Conditions for an energy difference from 2-RDM bounds: two C–C π bonds and one C–H σ bond of cyanoacetylene with its C1–C2 bond stretched to 2.05 Å

Cyanoacetylene (C₃HN, SMILES C#CC#N, with its heavy atoms numbered from the left), with its C1–C2 bond stretched from 1.20 to 2.05 Å. It lies along z. Bond lengths in Å: C1–H 1.05. We keep 6 electrons in 6 localized RHF/6-31G* orbitals, and freeze the other 20. Filled in the mean field: 1 = σ(C1–H), 2 = πx(C1–C2), 3 = πy(C1–C2). Empty: 4 = πx*(C1–C2), 5 = πy*(C1–C2), 6 = σ*(C1–H).

H = Σ h_pq E_pq + ½ Σ (pq|rs)(E_pq E_rs − δ_qr E_ps), where E_pq = a_p†a_q + b_p†b_q, and a and b annihilate up and down electrons. Our bounds are for this finite model, defined by these rounded integrals, with h_pq = h_qp, (pq|rs) = (qp|rs) = (rs|pq) and all others zero. All energies are in millihartree.
h11 = −2829, h22 = −2024, h33 = −2024, h44 = −2042, h55 = −2042, h66 = −1749, h16 = −222, h24 = −228, h35 = −228
(11|11) = 688, (11|22) = 322, (11|33) = 322, (11|44) = 376, (11|55) = 376, (11|66) = 636, (22|22) = 376, (22|33) = 349, (22|44) = 395, (22|55) = 367, (22|66) = 295, (33|33) = 376, (33|44) = 367, (33|55) = 395, (33|66) = 295, (44|44) = 430, (44|55) = 396, (44|66) = 340, (55|55) = 430, (55|66) = 340, (66|66) = 666
(12|12) = 28, (13|13) = 28, (14|14) = 41, (15|15) = 41, (16|16) = 138, (23|23) = 14, (24|24) = 155, (25|25) = 13, (26|26) = 11, (34|34) = 13, (35|35) = 155, (36|36) = 11, (45|45) = 17, (46|46) = 18, (56|56) = 18
(11|16) = 40, (11|24) = 152, (11|35) = 152, (22|16) = 53, (22|24) = −16, (22|35) = −14, (33|16) = 53, (33|24) = −14, (33|35) = −16, (44|16) = 71, (44|24) = 6, (44|35) = 5, (55|16) = 71, (55|24) = 5, (55|35) = 6, (66|16) = −31, (66|24) = 130, (66|35) = 130
(12|14) = 34, (12|26) = 14, (12|46) = 20, (13|15) = 34, (13|36) = 14, (13|56) = 20, (14|26) = 18, (14|46) = 24, (15|36) = 18, (15|56) = 24, (16|24) = 40, (16|35) = 40, (23|25) = −1, (23|34) = −1, (23|45) = 14, (24|35) = 129, (25|34) = 13, (25|45) = 1, (26|46) = 14, (34|45) = 1, (36|56) = 14

Let Δ be the energy of the lowest triplet with 6 electrons less that of the lowest singlet with 6, which is a spin gap within these orbitals. The difference of two lower bounds only estimates Δ. A rigorous window takes each lower bound against the other state's upper bound, so its width is the sum of the two gaps. Which conditions narrow it? The variational 2-RDM (two-electron reduced density matrix) lower bound, or bootstrap, is a semidefinite program. Its unknowns are the one- and two-body moments (expectation values), and it minimizes ⟨H⟩ under conditions that the true state meets. The moments that it finds, the minimizer, need not be those of any state. They can be taken real, and averaged over spin rotations and the changes of orbitals' signs that leave H unchanged. For an open shell, averaging over rotations makes the program smaller but the bound weaker. We start with the sum rules ⟨N⟩ = 6, ⟨E_pq N⟩ = 6⟨E_pq⟩ and ⟨S²⟩ = 0 for the singlet, or ⟨N⟩ = 6, ⟨E_pq N⟩ = 6⟨E_pq⟩ and ⟨S²⟩ = 2 for the triplet, and with ⟨O†O⟩ ≥ 0 for every O that removes two electrons (the P condition), adds two (Q) or moves one (G). At each step we try further conditions, going on to larger ones, up to a limit, if none gains much. We shortlist them by their results, and from that list keep for both states the cheapest that narrows the window at least three quarters as much as the best. Where a cost differs between the states we give the larger.

For orbital 1, say, α1 = a1†a1, β1 = b1†b1, α1′ = 1 − α1, n1 = E11, m1 = 2 − n1, q1 = n1 − 1, S1 is its spin, and z1 and s1 project on zero and single occupation. Numbers are computed in floating point unless they are called proved. Proved bounds are rounded outwards. Unproved energies and gains can be off by 1 in their last digit, as we round them so that they add up. Working uses the printed numbers, an expectation value given without working uses the unrounded moments, and a 0 may be a small number rounded.

The upper bounds come from trial states. Their main configurations are given as the number of electrons in each orbital, with their weights rounded down.
With 6 electrons, the lowest singlet eigenvector is at −8655.056, with 222000 71.6%, 202200 8.4%, 220020 8.4%, 211110 6.8%, 200220 3.0%, 022002 0.35%.
With 6 electrons, the lowest triplet eigenvector is at −8611.945, with 212100 40.9%, 221010 40.9%, 201210 8.3%, 210120 8.3%, 111111 0.36%, 012102 0.21%.
They put Δ at 43.111.

Step 1. P, Q and G leave gaps of 12.865 and 30.154. So the difference of the two lower bounds has an error of −17.289, and the window on Δ has width 43.019.

We look at the singlet. We show a few of the moments, rounded, in units of 10⁻³. We mostly pick ones that differ a lot from the trial state's, or that a test below depends on.
moment | meaning | trial state | minimizer
n5 | electrons in πy*(C1–C2) | 308 | 293
S2·S4 | spin correlation of πx(C1–C2) and πx*(C1–C2) | −4 | −28
S2·S5 | spin correlation of πx(C1–C2) and πy*(C1–C2) | 4 | 25
S3·S4 | spin correlation of πy(C1–C2) and πx*(C1–C2) | 4 | 25
S3·S5 | spin correlation of πy(C1–C2) and πy*(C1–C2) | −4 | −28
E61² | a pair from σ(C1–H) to σ*(C1–H) | −141 | −172
E52E43 | electrons from πx(C1–C2) to πy*(C1–C2) and from πy(C1–C2) to πx*(C1–C2) | −236 | −1
Against the trial state, the minimizer changes the terms of H that move no electrons by +13.40. Among the others, it saves most on moving two electrons from πx(C1–C2) and πy(C1–C2) to πx*(C1–C2) and πy*(C1–C2) (−49.25).

To find the numbered tests, we scan thousands of simple inequalities at the minimizer, and pick a few that it breaks, favouring short ones with a large estimated gain.

(1) W = 3 S4·S5 − 5 S2·S5 vanishes unless πy*(C1–C2) has an unpaired electron. If only orbital 4 has one too, W ≥ −9/4, and if only 2 has, W ≥ −5/4. If both have, W is −½ in the quartet and −3 or 4 in the doublets. So W ≥ −3 s5.
⟨3 s5 + 3 S4·S5 − 5 S2·S5⟩ = 3(67) + 3(−47) − 5(25) = −65, which is impossible. The trial state gives 43. Mixing in 65/108 ≈ 60% of the trial state would repair it, so alone it can close at most that much of the gap.

We look at the triplet.
moment | meaning | trial state | minimizer
s5 | πy*(C1–C2) singly occupied | 501 | 344
q3q4 | excess electrons in πy(C1–C2) times excess electrons in πx*(C1–C2) | 0 | −465
S2·S5 | spin correlation of πx(C1–C2) and πy*(C1–C2) | 0 | 121
S3·S4 | spin correlation of πy(C1–C2) and πx*(C1–C2) | 0 | 121
E42E53 | electrons from πx(C1–C2) to πx*(C1–C2) and from πy(C1–C2) to πy*(C1–C2) | 0 | −288
Against the trial state, the minimizer changes the terms of H that move no electrons by +18.48. Among the others, it saves most on moving two electrons from πx(C1–C2) and πy(C1–C2) to πx*(C1–C2) and πy*(C1–C2) (−67.53).

Erdahl's T1 condition is ⟨O†O + OO†⟩ ≥ 0 for any sum O of products of three annihilators. The three-body terms cancel.
(2) This tests the spins and occupations of πx(C1–C2), πy(C1–C2) and πx*(C1–C2) with the T1 operators u = a2a3b4, v = a2b3a4 and w = b2a3a4, writing (u,v) for ⟨u†v + vu†⟩.
(u,u) = ⟨α2α3β4 + α2′α3′β4′⟩ = ⟨¼ + ¼ q2q3 + ¼ q2q4 + ¼ q3q4 + ⅓ S2·S3 − ⅓ S2·S4 − ⅓ S3·S4⟩ = 250 + ¼(465) + ¼(−656) + ¼(−465) + ⅓(52) − ⅓(69) − ⅓(121) = 40
(v,v) = ⟨α2β3α4 + α2′β3′α4′⟩ = ⟨¼ + ¼ q2q3 + ¼ q2q4 + ¼ q3q4 − ⅓ S2·S3 + ⅓ S2·S4 − ⅓ S3·S4⟩ = 250 + ¼(465) + ¼(−656) + ¼(−465) − ⅓(52) + ⅓(69) − ⅓(121) ≈ 51
(w,w) = ⟨β2α3α4 + β2′α3′α4′⟩ = ⟨¼ + ¼ q2q3 + ¼ q2q4 + ¼ q3q4 − ⅓ S2·S3 − ⅓ S2·S4 + ⅓ S3·S4⟩ = 250 + ¼(465) + ¼(−656) + ¼(−465) − ⅓(52) − ⅓(69) + ⅓(121) = 86
(u,v) = ⟨−a3†b4†b3a4⟩ = ⟨⅔ S3·S4⟩ = ⅔(121) ≈ 81
(u,w) = ⟨−a2†b4†b2a4⟩ = ⟨⅔ S2·S4⟩ = ⅔(69) = 46
(v,w) = ⟨−a2†b3†b2a3⟩ = ⟨⅔ S2·S3⟩ = ⅔(52) ≈ 35
For O = 4u − 3v − w, (O,O) = 16(40) + 9(51) + 86 − 24(81) − 8(46) + 6(35) = −917, which is impossible. The trial state gives 2255.

(3) The spin of πx(C1–C2) can couple to πy*(C1–C2) only while that holds one electron, and S2·S5 is −¾ in a singlet and ¼ in a triplet. So S2·S5 ≤ ¼ s5.
⟨¼ s5 − S2·S5⟩ = ¼(344) − 121 = −35, which is impossible. The trial state gives 125. So alone it can close at most 35/160 ≈ 22% of the gap.

T2 is like T1, but for products of a creator followed by two annihilators. Braces limit O to some orbitals. Three sets in braces give the orbitals for each of O's three factors. Doublet or quartet limits O to that spin. We can ask that a few orbitals have a positive reduced density matrix, with only the electron numbers and spins that the other orbitals can complete. Its higher moments are new unknowns, shared with any other condition on those orbitals.
A condition's cost is its number of Lagrange multipliers: one for an equation or inequality, and r(r + 1)/2 for each spin block with r rows, which makes 2034 for P, Q and G. Its gain is the rise in the bound when we add it and solve again.
To search for good orbitals for a type of condition, we estimate the gains of many choices for one state, solve with up to three of the most promising, and list the best for that state. Other candidates may just take the orbitals of a numbered test. In all we solve with 28 conditions, and list 12. From a long list like this one we also drop some at random, but never the best of all for that state.
condition | cost | singlet's gain | triplet's gain | error | width
(1) alone | 1 | 0.200 | 0.000 | −17.489 | 42.819
(3) alone | 1 | 0.131 | 1.235 | −16.185 | 41.653
T1 on {2}{3}{4} | 4 | 0.168 | 1.567 | −15.890 | 41.284
(3) for every choice of orbitals | 30 | 0.354 | 3.460 | −14.183 | 39.205
quartet T2 on {1,4,6} | 45 | 0.027 | 0.435 | −16.881 | 42.557
density matrix of {2,4,5} | 105 | 0.785 | 2.928 | −15.146 | 39.306
density matrix of {3,4,5} | 105 | 0.785 | 2.928 | −15.146 | 39.306
density matrix of {2,3,4} | 105 | 0.752 | 2.788 | −15.253 | 39.479
T2 on {2,3}†{2,3}{4,5} | 172 | 2.377 | 4.322 | −15.344 | 36.320
quartet T1 | 210 | 0.079 | 0.420 | −16.948 | 42.520
T1 on {2,3,4,5} | 220 | 2.899 | 5.343 | −14.845 | 34.777
T1 on {1,2}{2,3,6}{4,5,6} | 587 | 4.483 | 6.549 | −15.223 | 31.987
We keep T1 on {1,2}{2,3,6}{4,5,6}, and the gaps become 8.382 and 23.605.

Step 2. The triplet has the larger gap.
moment | meaning | trial state | minimizer
m1n6 | holes in σ(C1–H) times electrons in σ*(C1–H) | 30 | 43
S2·S5 | spin correlation of πx(C1–C2) and πy*(C1–C2) | 0 | 92
S3·S4 | spin correlation of πy(C1–C2) and πx*(C1–C2) | 0 | 92
E51² | a pair from σ(C1–H) to πy*(C1–C2) | −14 | −73
E52E43 | electrons from πx(C1–C2) to πy*(C1–C2) and from πy(C1–C2) to πx*(C1–C2) | −374 | −9

The negative eigenvalues of the whole T1 matrix, over spin orbitals, add up to −182 in those units, with most weight on products of the orbitals 245 (15%), 235 (11%), 244 (10%) and 335 (10%). Those of T2 add up to −566, led by 3†24 (6%), 4†35 (5%), 5†16 (4%) and 1†16 (4%).

(4) This tests the amplitude for moving a pair from σ(C1–H) to πy*(C1–C2) with the T1 operators u = a1b1a6 and v = a5b5a6.
(u,u) = ⟨α1β1α6 + α1′β1′α6′⟩ = ⟨½ n6 + z1 − ½ m1n6⟩ = ½(22) + 11 − ½(43) = 0.5
(v,v) = ⟨α5β5α6 + α5′β5′α6′⟩ = ⟨½ − ½ q5 − ½ s5 + ½ q5n6⟩ = 500 − ½(−470) − ½(389) + ½(4) = 542.5
(u,v) = ⟨a5†b5†b1a1⟩ = ⟨½ E51²⟩ = ½(−73) = −36.5
For O = 17u + v, (O,O) = 289(0.5) + 542.5 + 34(−36.5) = −554, which is impossible. The trial state gives 244.

We solve with 31 conditions, and list 11.
condition | cost | singlet's gain | triplet's gain | error | width
T1 on {6}{1,5}{1,5} | 11 | 0.002 | 0.213 | −15.012 | 31.772
T2 on {5,6} | 39 | 0.000 | 0.002 | −15.221 | 31.985
density matrix of {1,5,6} | 105 | 0.321 | 0.864 | −14.680 | 30.802
quartet T2 on {1,3,5,6} | 300 | 0.279 | 0.709 | −14.793 | 30.999
doublet T2 on {2,3,5}†{4,5}{2,3,4} | 561 | 0.133 | 0.653 | −14.703 | 31.201
T2 on {1,3,5,6}†{1,6}{1,5,6} | 606 | 1.038 | 1.972 | −14.289 | 28.977
T1 on {1,2,4,5,6} | 875 | 1.237 | 3.035 | −13.425 | 27.715
doublet T2 on {2,3,4,5}†{4,5}{2,3,4,5} | 1176 | 0.179 | 0.862 | −14.540 | 30.946
density matrices of {1,2,4,6} and {1,3,5,6} | 1720 | 3.603 | 5.756 | −13.070 | 22.628
T2 on {1,2,4,6}†{1,2,6}{1,2,4,6} | 2130 | 1.241 | 2.469 | −13.995 | 28.277
all of T1 | 2695 | 3.332 | 5.716 | −12.839 | 22.939
We keep the density matrices of {1,2,4,6} and {1,3,5,6}, and the gaps become 4.779 and 17.849.

Step 3. The triplet has the larger gap.
moment | meaning | trial state | minimizer
q3q5 | excess electrons in πy(C1–C2) times excess electrons in πy*(C1–C2) | −499 | −588
S2·S5 | spin correlation of πx(C1–C2) and πy*(C1–C2) | 0 | 95
S3·S4 | spin correlation of πy(C1–C2) and πx*(C1–C2) | 0 | 92
E32E54 | electrons from πx(C1–C2) to πy(C1–C2) and from πx*(C1–C2) to πy*(C1–C2) | 0 | −45
E52E43 | electrons from πx(C1–C2) to πy*(C1–C2) and from πy(C1–C2) to πx*(C1–C2) | −374 | −30

(5) This tests the amplitude for moving two electrons from πx(C1–C2) and πx*(C1–C2) to πy(C1–C2) and πy*(C1–C2) with the T1 operators u = a3b3a5, v = a2b3a4 and w = b2a3a4.
(u,u) = ⟨α3β3α5 + α3′β3′α5′⟩ = ⟨½ − ½ s3 + ½ q3q5⟩ = 1
(v,v) = ⟨α2β3α4 + α2′β3′α4′⟩ = ⟨¼ + ¼ q2q3 + ¼ q2q4 + ¼ q3q4 − ⅓ S2·S3 + ⅓ S2·S4 − ⅓ S3·S4⟩ = 69
(w,w) = ⟨β2α3α4 + β2′α3′α4′⟩ = ⟨¼ + ¼ q2q3 + ¼ q2q4 + ¼ q3q4 − ⅓ S2·S3 − ⅓ S2·S4 + ⅓ S3·S4⟩ = 87
(u,v) = ⟨a3†a5†a4a2⟩ = ⟨⅙ E32E54 − ⅙ E52E34⟩ = −10
(u,w) = ⟨−a5†b3†b2a4⟩ = ⟨−⅓ E32E54 − ⅙ E52E34⟩ = 13
(v,w) = ⟨−a2†b3†b2a3⟩ = ⟨⅔ S2·S3⟩ = 32
For O = 6u + v − w, (O,O) = 36(1) + 69 + 87 + 12(−10) − 12(13) − 2(32) = −148, which is impossible. The trial state gives 254.

We solve with 13 conditions, and list 9.
condition | cost | singlet's gain | triplet's gain | error | width
T1 on {3}{2,3}{4,5} | 24 | 0.001 | 0.230 | −12.841 | 22.397
quartet T1 | 210 | 0.000 | 0.000 | −13.070 | 22.628
density matrices of {2,3,4}, {2,3,5}, {2,4,5} and {3,4,5} | 420 | 0.107 | 0.548 | −12.629 | 21.973
density matrix of {2,3,4,5} | 860 | 3.995 | 3.240 | −13.825 | 15.393
T2 on {2,3,5}†{2,3,4}{2,4,5} | 1074 | 0.407 | 0.587 | −12.890 | 21.634
quartet T2 on {1,2,3,4,5} | 1275 | 0.416 | 0.000 | −13.486 | 22.212
T2 on {3,4,5}†{2,3,4,5}{2,3,4,5} | 1347 | 0.637 | 0.604 | −13.103 | 21.387
all of T1 | 2695 | 0.456 | 0.904 | −12.622 | 21.268
quartet T2 | 4095 | 0.460 | 0.000 | −13.530 | 22.168
We keep the density matrix of {2,3,4,5}, and the gaps become 0.784 and 14.609.

Step 4. The triplet has the larger gap.
moment | meaning | trial state | minimizer
q2q3 | excess electrons in πx(C1–C2) times excess electrons in πy(C1–C2) | 0 | 385
q2q5 | excess electrons in πx(C1–C2) times excess electrons in πy*(C1–C2) | 0 | −387
q3q4 | excess electrons in πy(C1–C2) times excess electrons in πx*(C1–C2) | 0 | −387
E53² | a pair from πy(C1–C2) to πy*(C1–C2) | −375 | −402
E52E43 | electrons from πx(C1–C2) to πy*(C1–C2) and from πy(C1–C2) to πx*(C1–C2) | −374 | −153

We solve with 5 conditions, and list 4.
condition | cost | singlet's gain | triplet's gain | error | width
quartet T1 | 210 | 0.000 | 0.000 | −13.825 | 15.393
density matrix of {1,4,5,6} | 860 | 0.137 | 13.684 | −0.278 | 1.572
T2 on {2,3,4,5,6} | 9150 | 0.141 | 0.086 | −13.880 | 15.166
T2 on {1,2,3,4,5,6}†{2,3,6}{2,3,4,5,6} | 9486 | 0.128 | 0.110 | −13.843 | 15.155
We keep the density matrix of {1,4,5,6}, and the gaps become 0.647 and 0.925.

T2′ extends T2 by letting each of its two squares add its own single annihilators, on any of the same orbitals, to O.
For comparison, P, Q and G would leave 5.050 and 17.889 with all of T1 at a cost of 2695, or 2.716 and 16.664 with all of T2′ at a cost of 30201.

For the member of the multiplet with Sz = S, which S₊ annihilates, instead of the average over rotations, P, Q and G alone would cost 5772 and leave an energy gap of 4.140 for the triplet.

For the conditions that we kept, the Lagrange multipliers write H as a constant plus terms with nonnegative expectation values (a sum-of-squares certificate, too long to print). Rounding them and the trial states, checking in exact arithmetic and rounding the result outwards proves −8655.703 ≤ E(singlet) ≤ −8655.055 and −8612.870 ≤ E(triplet) ≤ −8611.944.
So 42.185 ≤ Δ ≤ 43.759.